An off-centre donor in a parabolic well

The confinement has ω_z = 1. In effective atomic units and without spin, H = ½p² + ½(z − 2)² − 1/r. Enclose E, the second level with L_z = m = 0, in the 3D continuum.

Bounds, including intermediate ones, are rounded outwards (lower ones down, upper ones up). Gaps and percentages come from the printed numbers.

Expanded, H = H₀ − 1/r with H₀ = ½p² + ½z² − 2z + 2. Its spectrum in the sector starts at E₀ = 0.5·1 = 0.5.

Dropping the harmonic terms leaves the Coulomb level n = 2, so E ≥ −1/8. Giving 0.285p² to the attraction puts its level n = 2 at −0.125/0.57. Then H₀ − 0.285p² starts at 0.5·√0.43 ≥ 0.32787. Together, E ≥ 0.10857.

To prove E ≥ ε, show that H − ε has at most one negative eigenvalue. For a share t of the kinetic energy, write H − ε = [t(p² + λ²)/2 − 1/r] + W. The bracket is diagonal in the Sturmians, which are Coulomb functions with the common exponent λ and ⟨1/r⟩ = 1. Its entries are tλn − 1, with n = radial nodes + ℓ + 1, so only the first few are negative. If W ≥ 0, then W ≥ WP(PWP)⁻¹PW for any projector P (Aronszajn), and with P on a few Sturmians that leaves a finite matrix.

Now P takes all Sturmians with n ≤ N. The upper bound is Rayleigh–Ritz's in the same shells, with its own λ, and both are checked in interval arithmetic.
N | functions | λ | t | lower | upper | gap/binding | seconds, given λ
2 | 3 | 1.1 | 0.4 | 0.14 | 2.3 | 22 | 0.01
3 | 6 | 1.4 | 0.23 | 0.21 | 1.40 | 12 | 0.01
5 | 15 | 1.2 | 0.19 | 0.313 | 0.80 | 4.9 | 0.01
7 | 28 | 1.2 | 0.17 | 0.333 | 0.59 | 2.6 | 0.01
10 | 55 | 1.5 | 0.1 | 0.361 | 0.493 | 1.3 | 0.02
14 | 105 | 2 | 0.052 | 0.382 | 0.433 | 0.51 | 0.03
20 | 210 | 1.5 | 0.08 | 0.388 | 0.409 | 0.21 | 0.08
28 | 406 | 2.5 | 0.031 | 0.3952 | 0.4013 | 0.061 | 0.3
36 | 666 | 2.5 | 0.03 | 0.3983 | 0.4001 | 0.018 | 0.9
The binding energy obeys 0.0999 ≤ E₀ − E ≤ 0.1017, and relative gaps use its lower end. The earlier lower bounds fall short of the best upper one by 526% (free atom) and 292% (shared kinetic energy).

Keeping only the lowest angular momenta, at N = 20 and the same λ, with t searched afresh:
max ℓ | its weight in ψ at N = 36 (uncertified) | lower | upper
0 | 0.2419 | 0.16 | 3.3
1 | 0.0857 | 0.23 | 1.19
2 | 0.1492 | 0.25 | 1.06
3 | 0.1542 | 0.320 | 0.90
4 | 0.0298 | 0.320 | 0.71

The best Ritz function's moments (uncertified) are ⟨1/r⟩ ≈ 0.169, ⟨x² + y²⟩ ≈ 60.3, ⟨z²⟩ ≈ 4.40 and ⟨z⟩ ≈ 1.97.

Other levels, bounded the same way:
sector | level | lower | upper | level − E ≥ | ≤
m = 1 | 1 | 0.36095 | 0.36189 | −0.03915 | −0.03641
m = 0 | 1 | 0.202778 | 0.202782 | −0.197322 | −0.195518

Varying the offset, which leaves E₀ the same:
offset | binding at least | at most
0.2 | 0.15379 | 0.15457
1.2 | 0.1288 | 0.1309
2 | 0.0999 | 0.1017